The order of levels in a linear-plus-quadratic potential in three dimensions

(a) A particle in three dimensions has H = −∇² + V with V = r²/4 + r/4 (ħ²/2m = 1). Let E(n, ℓ) be the level with n radial nodes and angular momentum ℓ ≥ 0. Place E(1, 0) among the nodeless levels E(0, ℓ).
(b) Place E(1, 1) among the nodeless levels E(0, ℓ). The rest is as in (a).

Bounds are rounded outwards (lower ones down, upper ones up). Percentages come from the rounded numbers as printed.

(a) Sector ℓ = 0. Here ∇²ψ = ψ″ + 2ψ′/r, with weight r². The isotonic potential V₀ = r²/4 − 5/(36r²) has levels eₙ = (1/2)(4n + 8/3). Since
  r²(V − V₀ − 3/8) = r³/4 − 3r²/8 + 5/36 = (r − 1)²(r/4 + 1/8) + 1/72 ≥ 0
min–max gives E(1, 0) ≥ 10/3 + 3/8 = 89/24.

Take φ = r² e^(−2r) and the orthogonal χ = (r − 7/4)φ. Matrix elements are taken as (g, Hh) = ∫(g′h′ + Vgh). Averaging over the normalized φ², ⟨rⁿ⁺¹⟩/⟨rⁿ⟩ = (n + 7)/4, so ⟨1/r²⟩ = 8/15, ⟨1/r⟩ = 2/3, ⟨r⟩ = 7/4, ⟨r²⟩ = 7/2, ⟨r³⟩ = 63/8 and ⟨r⁴⟩ = 315/16. Then
  (φ, Hφ) = ⟨r²/4 + r/4 + 4 − 8/r + 4/r²⟩ = 7/8 + 7/16 + 4 − 16/3 + 32/15 = 169/80
  (φ, Hχ) = ⟨r³/4 − 3r²/16 + 57r/16 − 17 + 20/r − 7/r²⟩ = 63/32 − 21/32 + 399/64 − 17 + 40/3 − 56/15 = 47/320
  (χ, Hχ) = ⟨r⁴/4 − 5r³/8 + 249r²/64 − 1615r/64 + 225/4 − 91/(2r) + 49/(4r²)⟩ = 315/64 − 315/64 + 1743/128 − 11305/256 + 225/4 − 91/3 + 98/15 = 2441/1280
  ‖χ‖² = ⟨r² − 7r/2 + 49/16⟩ = 7/2 − 49/8 + 49/16 = 7/16
The Ritz values solve (E − 169/80)(E − 2441/560) = 2209/44800, so E(0, 0) ≤ 453/140 − √((629/560)² + 2209/44800) < 2.10 and E(1, 0) ≤ 453/140 + √((629/560)² + 2209/44800) < 4.39.

Sector ℓ = 1, where ψ = rf(r) times a harmonic and the weight is r⁴. The state f = e^(−a²r²/2) has ⟨rⁿ⁺²⟩/⟨rⁿ⟩ = (n + 5)/(2a²) and ⟨r⟩ = 8/(3√π·a), and kinetic energy 5a²/2. So ⟨H⟩ = 5a²/2 + 5/(8a²) + 2/(3√π·a), which has a minimum near a = 0.744, and a = 3/4 gives E(0, 1) ≤ 45/32 + 10/9 + 8/(9√π) < 3.02.

Sector ℓ = 3, where ψ = r³f(r) times a harmonic and the weight is r⁸. Here H ≥ inf U with U = V + div W − W² and div W = W′ + 8W/r. For W = 3/2,
  div W = 12/r and W² = 9/4
  U = r²/4 + r/4 − 9/4 + 12/r
  r(U − 14/3) = r³/4 + r²/4 − 83r/12 + 12 = (r − 8/3)²(r/4 + 4/3) + (1/4)(r − 19/6)² + 5/432 ≥ 0
so E(0, 3) ≥ 14/3 > 4.66.

So E(0, 1) < E(1, 0) < E(0, 3), with 3.70 ≤ E(1, 0) ≤ 4.39, a width of 31% of its numerical height above E(0, 0). These bounds don't place E(0, 2). Numerically (uncertified), E(1, 0) ≈ 4.087, E(0, 0) ≈ 1.886, E(0, 1) ≈ 3.018, E(0, 2) ≈ 4.124 and E(0, 3) ≈ 5.215.

(b) Sector ℓ = 1. Writing ψ = rYf(r), with Y a spherical harmonic, makes f a radial function in 5 dimensions, with ∇²f = f″ + 4f′/r and weight r⁴. Let ξ = P exp(−∫W dr) have one node. States that vanish at ξ's node form a subspace of codimension one, on which Barta's argument works on each side, so E(1, 1) ≥ inf U with U = Hξ/ξ = V + div W − W² + (2WP′ − ∇²P)/P and div W = W′ + 4W/r. W is chosen to cancel the pole, and primes mean d/dr. Take P = r − 2 and W = r/2. Then
  2WP′ − ∇²P = r − 4/r = (1 + 2/r)(r − 2)
  V + div W − W² = r/4 + 5/2
  U = r/4 + 7/2 + 2/r
  r(U − 167/34) = r²/4 − 24r/17 + 2 = (1/4)(r − 48/17)² + 2/289 ≥ 0
so E(1, 1) ≥ 167/34 > 4.91.

Take φ = r³ e^(−5r/2) and the orthogonal χ = (r − 11/5)φ. Averaging over the normalized φ², ⟨rⁿ⁺¹⟩/⟨rⁿ⟩ = (n + 11)/5, so ⟨1/r²⟩ = 5/18, ⟨1/r⟩ = 1/2, ⟨r⟩ = 11/5, ⟨r²⟩ = 132/25, ⟨r³⟩ = 1716/125 and ⟨r⁴⟩ = 24024/625. Then
  (φ, Hφ) = ⟨r²/4 + r/4 + 25/4 − 15/r + 9/r²⟩ = 33/25 + 11/20 + 25/4 − 15/2 + 5/2 = 78/25
  (φ, Hχ) = ⟨r³/4 − 3r²/10 + 57r/10 − 125/4 + 45/r − 99/(5r²)⟩ = 429/125 − 198/125 + 627/50 − 125/4 + 45/2 − 11/2 = 69/500
  (χ, Hχ) = ⟨r⁴/4 − 17r³/20 + 159r²/25 − 4629r/100 + 493/4 − 627/(5r) + 1089/(25r²)⟩ = 6006/625 − 7293/625 + 20988/625 − 50919/500 + 493/4 − 627/10 + 121/10 = 2917/1250
  ‖χ‖² = ⟨r² − 22r/5 + 121/25⟩ = 132/25 − 242/25 + 121/25 = 11/25
The Ritz values solve (E − 78/25)(E − 2917/550) = 4761/110000, so E(0, 1) ≤ 4633/1100 − √((1201/1100)² + 4761/110000) < 3.11 and E(1, 1) ≤ 4633/1100 + √((1201/1100)² + 4761/110000) < 5.33.

Sector ℓ = 2, where ψ = r²f(r) times a harmonic and the weight is r⁶. The state f = e^(−a²r²/2) has ⟨rⁿ⁺²⟩/⟨rⁿ⟩ = (n + 7)/(2a²) and ⟨r⟩ = 16/(5√π·a), and kinetic energy 7a²/2. So ⟨H⟩ = 7a²/2 + 7/(8a²) + 4/(5√π·a), which has a minimum near a = 0.739, and a = 3/4 gives E(0, 2) ≤ 63/32 + 14/9 + 16/(15√π) < 4.13.

Sector ℓ = 4, where ψ = r⁴f(r) times a harmonic and the weight is r¹⁰. Here H ≥ inf U with U = V + div W − W² and div W = W′ + 10W/r. For W = 2,
  div W = 20/r and W² = 4
  U = r²/4 + r/4 − 4 + 20/r
  r(U − 28/5) = r³/4 + r²/4 − 48r/5 + 20 = (r − 10/3)²(r/4 + 251/300) + (27/25)(r − 85/27)² ≥ 0
so E(0, 4) ≥ 28/5 = 5.6.

So E(0, 2) < E(1, 1) < E(0, 4), with 4.91 ≤ E(1, 1) ≤ 5.33, a width of 19% of its numerical height above E(0, 1). These bounds don't place E(0, 3). Numerically (uncertified), E(1, 1) ≈ 5.179, E(0, 1) ≈ 3.018, E(0, 2) ≈ 4.124, E(0, 3) ≈ 5.215 and E(0, 4) ≈ 6.296.